H in a harmonic well: a two-sided bound from Temple's inequality, and the terms that raise the lower bound

An electron moves at distance r from a charge 1 fixed at the origin, and at distance ρ from the z axis. A harmonic trap centred on the origin has frequency 0.4 along z and 0 across. E is the ground-state energy. In atomic units
  H = −∇²/2 + V, with V = 2z²/25 − 1/r.
The task is to bound E from both sides, without a basis set. Proved bounds are rounded outwards at each step, starting from unrounded values. The window and the final percentages come from the printed energies, and a number after “at most” is rounded up.

The configurations are 0 ≤ ρ ≤ r, and V = −1/r + 2r²/25 − 2ρ²/25. The lowest state is unique and has no nodes, so it is a function of r and ρ. With Δ = ∇²,
  |∇r|² = 1, |∇ρ|² = 1, ∇r·∇ρ = ρ/r, Δr = 2/r, Δρ = 1/ρ.

Let E₁ be the next level among states of this form, or the start of their continuum if there is none. On these states (H − E)(H − E₁) ≥ 0, as no level lies between. For a trial state with mean ⟨H⟩ < E₁ and variance σ² = ⟨H²⟩ − ⟨H⟩², that gives
  ⟨H⟩ − σ²/(E₁ − ⟨H⟩) ≤ E ≤ ⟨H⟩ (Temple's inequality).
E₁ may be replaced by a proved lower bound that is still above ⟨H⟩, but not by a variational estimate, which is too high. So first bound E₁ from below.

Share the kinetic energy between K = −κ∇²/2 − 1/r and L = −η²∇²/2 + 2z²/25, with κ + η² = 1.
Take K first. This is hydrogen-like, with levels −1/(2κn²), and among all states with this symmetry there is one with n = 1 below those with n = 2. So its two lowest levels are at least K₀ = −1/(2κ) and K₁ = −1/(8κ).
Now take L. This is an oscillator with frequencies 0 across the axis and 0.4η along it. Motion across the axis is free, so the spectrum is continuous from its lowest point. So its two lowest levels are at least L₀ = 0.2η and L₁ = 0.2η.
By Weyl's inequality, E₁ is at least K₁ + L₀ and at least K₀ + L₁. Scan η from 0 to 0.95 in steps of 0.05. Some of the results, including the best, are:
  η | K₁ + L₀ | K₀ + L₁
  0 | −0.125 | −0.500
  0.3 | −0.078 | −0.490
  0.6 | −0.076 | −0.662
  0.9 | −0.478 | −2.452
  0.5 | −0.067 | −0.567
The best is η = 0.5, which proves E₁ ≥ −0.067.

Another way is to use 1/r ≤ 1/ρ, where ρ is the distance from the axis. The motions along and across the axis then separate. Across it, there is a two-dimensional hydrogen-like atom, with levels −1/(2n²), and with this angular momentum the lowest two have n = 1/2 and 3/2, and are −2 and −2/9. Along it, there is an oscillator of frequency 0.4, whose two lowest levels of this symmetry are 0.2 and 1. Exciting one or the other gives at least −0.023 or −1.000, which proves E₁ ≥ −1.000.

The better of these is E₁ ≥ −0.067. Now take ψ = P exp(−S). For any function g,
  H(g exp(−S)) = (Wg + ∇S·∇g − Δg/2) exp(−S), with W = V + ΔS/2 − |∇S|²/2.
The variance is the mean square of Hψ/ψ − ⟨H⟩, the deviation of the local energy. Each round shows how much of it lies in a few regions, but chooses its term by scanning a fixed list of 19 terms for P and 3 for S. A constant in a denominator is tried at two values, and the better is used. Terms are ranked by the lower bound that they give. The best term, one of the next four, the one with the lowest ⟨H⟩ and a few drawn at random are shortlisted and optimized more thoroughly, and the best of them is kept. A large variational calculation, which is no part of the proof, is done first to set the regions and the constants, to measure gains and to judge when to stop.
The tables below are only computed. Those of the shortlists use unrounded values, and leave out near-ties with the best. For each state that is kept, P is optimized again after S is rounded, and ⟨H⟩ and σ² are enclosed by quadrature with rigorous error bounds.

Start with S = 1.05r and P = 1. The local energy is
  W = 0.05/r − 0.55125 + 0.08r² − 0.08ρ²,
so its mean and variance follow from those of its terms, which are shown rounded:
  term | mean | covariances with the terms so far
  1/r | 1.050 | 1.103
  r² | 2.721 | −1.429, 11.11
  ρ² | 1.814 | −0.952, 7.404, 6.582
Then ⟨H⟩ ≈ −0.42619 and σ² ≤ 0.0174. Temple's correction is at most 0.0174/0.359 ≤ 0.0485, which proves −0.4747 ≤ E ≤ −0.4261.

Round 1. Of four regions, which may overlap, those with the most variance are:
  region | probability | share of σ² | mean deviation there
  r > 2.5 | 11% | 69% | 0.17
  ρ < 0.3 | 9% | 10% | 0.06
  ρ > 2.5 | 5% | 17% | 0.04
With S = αr, some shortlisted terms for P have these values of ∇S·∇g − Δg/2:
  g = ρ⁴/r²: −8ρ²/r² + 7ρ⁴/r⁴ + 2αρ⁴/r³
  g = r²: 2αr − 3
  g = r³: 3αr² − 6r
With all the parameters optimized again for each shortlisted term:
  term | its coefficient | ⟨H⟩ | σ² | lower bound
  ρ⁴/r² in P | 0.033 | −0.426113 | 0.0159 | −0.4704
  r² in P | −0.032 | −0.432257 | 0.00733 | −0.4523
  r² − ρ² in S | 0.080 | −0.437871 | 0.00106 | −0.44074
  r³ in P | −0.0050 | −0.431135 | 0.0102 | −0.4590
Keep r² − ρ² in S. Rounded, S = r + 0.08(r² − ρ²) and P = 1.
Then ⟨H⟩ ≈ −0.437895 and σ² ≤ 0.00106. Temple's correction is at most 0.00106/0.370 ≤ 0.00287, which proves −0.44077 ≤ E ≤ −0.43789.

Round 2. Of four regions, which may overlap, those with the most variance are:
  region | probability | share of σ² | mean deviation there
  r > 2.5 | 9% | 49% | 0.050
  ρ < 0.3 | 8% | 12% | −0.024
  ρ > 2.5 | 6% | 24% | 0.043
With S = αr + β(r² − ρ²), some shortlisted terms for P have these values of ∇S·∇g − Δg/2:
  g = rρ⁴: −8rρ² − 5ρ⁴/r + 5αρ⁴ + 2βrρ⁴ − 2βρ⁶/r
  g = ρ²/r: −2/r + 2ρ²/r³ + αρ²/r² − 2βρ²/r + 2βρ⁴/r³
  g = ρ²/(0.5 + r): −2/(0.5 + r) + 2αρ²/(r(0.5 + r)) + 3ρ²/(r(0.5 + r)²) − αρ²/(0.5 + r)² − 2βrρ²/(0.5 + r)² + 2βρ⁴/(r(0.5 + r)²) − ρ²/(0.5 + r)³
With all the parameters optimized again for each shortlisted term:
  term | its coefficient | ⟨H⟩ | σ² | lower bound
  ρ² in S | 0.018 | −0.438376 | 6.22×10⁻⁴ | −0.44005
  rρ⁴ in P | no gain (meaning under about 1% of what is left to gain)
  ρ²/r in P | −0.016 | −0.438151 | 7.30×10⁻⁴ | −0.44012
  ρ²/(0.5 + r) in P | −0.043 | −0.438465 | 4.71×10⁻⁴ | −0.43973
Keep ρ²/(0.5 + r) in P. Rounded, S = 0.98r + 0.09(r² − ρ²) and P = 1 − 0.04ρ²/(0.5 + r).
Then ⟨H⟩ ≈ −0.438414 and σ² ≤ 4.99×10⁻⁴. Temple's correction is at most 4.99×10⁻⁴/0.371 ≤ 0.00135, which proves −0.43977 ≤ E ≤ −0.43841.

Round 3. Of four regions, which may overlap, those with the most variance are:
  region | probability | share of σ² | mean deviation there
  r > 2.5 | 9% | 55% | 0.031
  ρ < 0.3 | 9% | 22% | 0.001
  ρ > 2.5 | 5% | 26% | 0.024
With S = αr + β(r² − ρ²), some shortlisted terms for P have these values of ∇S·∇g − Δg/2:
  g = 1/(0.5 + r): 1/(r(0.5 + r)²) − α/(0.5 + r)² − 2βr/(0.5 + r)² + 2βρ²/(r(0.5 + r)²) − 1/(0.5 + r)³
  g = 1/(5 + r²): 3/(5 + r²)² − 2αr/(5 + r²)² − 4βr²/(5 + r²)² + 4βρ²/(5 + r²)² − 4r²/(5 + r²)³
  g = r²ρ²: −2r² − 7ρ² + 4αrρ² + 4βr²ρ² − 4βρ⁴
With all the parameters optimized again for each shortlisted term:
  term | its coefficient | ⟨H⟩ | σ² | lower bound
  ρ² in S | 0.0053 | −0.438514 | 4.42×10⁻⁴ | −0.43970
  1/(0.5 + r) in P | 0.018 | −0.438555 | 2.40×10⁻⁴ | −0.43920
  1/(5 + r²) in P | −0.64 | −0.438555 | 2.56×10⁻⁴ | −0.43924
  r²ρ² in P | −0.00029 | −0.438488 | 4.40×10⁻⁴ | −0.43967
Keep 1/(0.5 + r) in P. Rounded, S = 0.935r + 0.107(r² − ρ²) and P = 1 − 0.07ρ²/(0.5 + r) + 0.018/(0.5 + r).
Then ⟨H⟩ ≈ −0.4385112 and σ² ≤ 2.61×10⁻⁴. Temple's correction is at most 2.61×10⁻⁴/0.371 ≤ 7.04×10⁻⁴, which proves −0.439216 ≤ E ≤ −0.438511.

Round 4. Of four regions, which may overlap, those with the most variance are:
  region | probability | share of σ² | mean deviation there
  r > 2.5 | 9% | 50% | 0.026
  ρ < 0.3 | 8% | 15% | 0.001
  ρ > 2.5 | 6% | 32% | 0.026
With S = αr + β(r² − ρ²), some shortlisted terms for P have these values of ∇S·∇g − Δg/2:
  g = ρ⁴: 4αρ⁴/r − 8ρ²
  g = r³: −6r + 3αr² + 6βr³ − 6βrρ²
With all the parameters optimized again for each shortlisted term:
  term | its coefficient | ⟨H⟩ | σ² | lower bound
  ρ⁴ in P | no gain
  r³ in P | −0.0021 | −0.438531 | 1.85×10⁻⁴ | −0.43903
  r² in S | 0.012 | −0.438635 | 1.66×10⁻⁴ | −0.43908
  rρ⁴ in P | no gain
Keep r³ in P, although r² in S gives a lower ⟨H⟩. Rounded, S = 0.95r + 0.096(r² − ρ²) and P = 1 − 0.06ρ²/(0.5 + r) + 0.013/(0.5 + r) − 0.002r³.
Then ⟨H⟩ ≈ −0.4385422 and σ² ≤ 1.83×10⁻⁴. Temple's correction is at most 1.83×10⁻⁴/0.371 ≤ 4.94×10⁻⁴, which proves −0.439037 ≤ E ≤ −0.438542.

Round 5. Of four regions, which may overlap, those with the most variance are:
  region | probability | share of σ² | mean deviation there
  r > 2.5 | 8% | 67% | −0.002
  ρ < 0.3 | 9% | 16% | 0.006
  ρ > 2.5 | 5% | 48% | −0.016
With all the parameters optimized again for each shortlisted term:
  term | its coefficient | ⟨H⟩ | σ² | lower bound
  ρ²/r in P | 0.0073 | −0.4385559 | 1.59×10⁻⁴ | −0.438985
  ρ²/(r(3 + r)) in P | 0.021 | −0.4385547 | 1.59×10⁻⁴ | −0.438984
  r²ρ² in P | 0.00073 | −0.4386509 | 8.13×10⁻⁵ | −0.438870
  ρ² in S | 0.0045 | −0.4385339 | 1.78×10⁻⁴ | −0.439014
  ρ⁴ in P | 0.00067 | −0.4386721 | 6.89×10⁻⁵ | −0.438858
Keep ρ⁴ in P. Rounded, S = 0.96r + 0.086(r² − ρ²) and P = 1 − 0.046ρ²/(0.5 + r) + 0.011/(0.5 + r) − 0.004r³ + 0.0007ρ⁴.
Then ⟨H⟩ ≈ −0.4386659 and σ² ≤ 7.22×10⁻⁵. Temple's correction is at most 7.22×10⁻⁵/0.371 ≤ 1.95×10⁻⁴, which proves −0.438861 ≤ E ≤ −0.438665.
Only five rounds were planned, so stop here.

The window is 2.0×10⁻⁴ wide, at most 3.1×10⁻⁴ of the binding energy below the continuum at 0.2. The large variational calculation gives E ≈ −0.438714 and E₁ ≤ 0.06 (computed). So 75% of the window lies below E, and a better bound on E₁ could cut Temple's correction by at most 26%.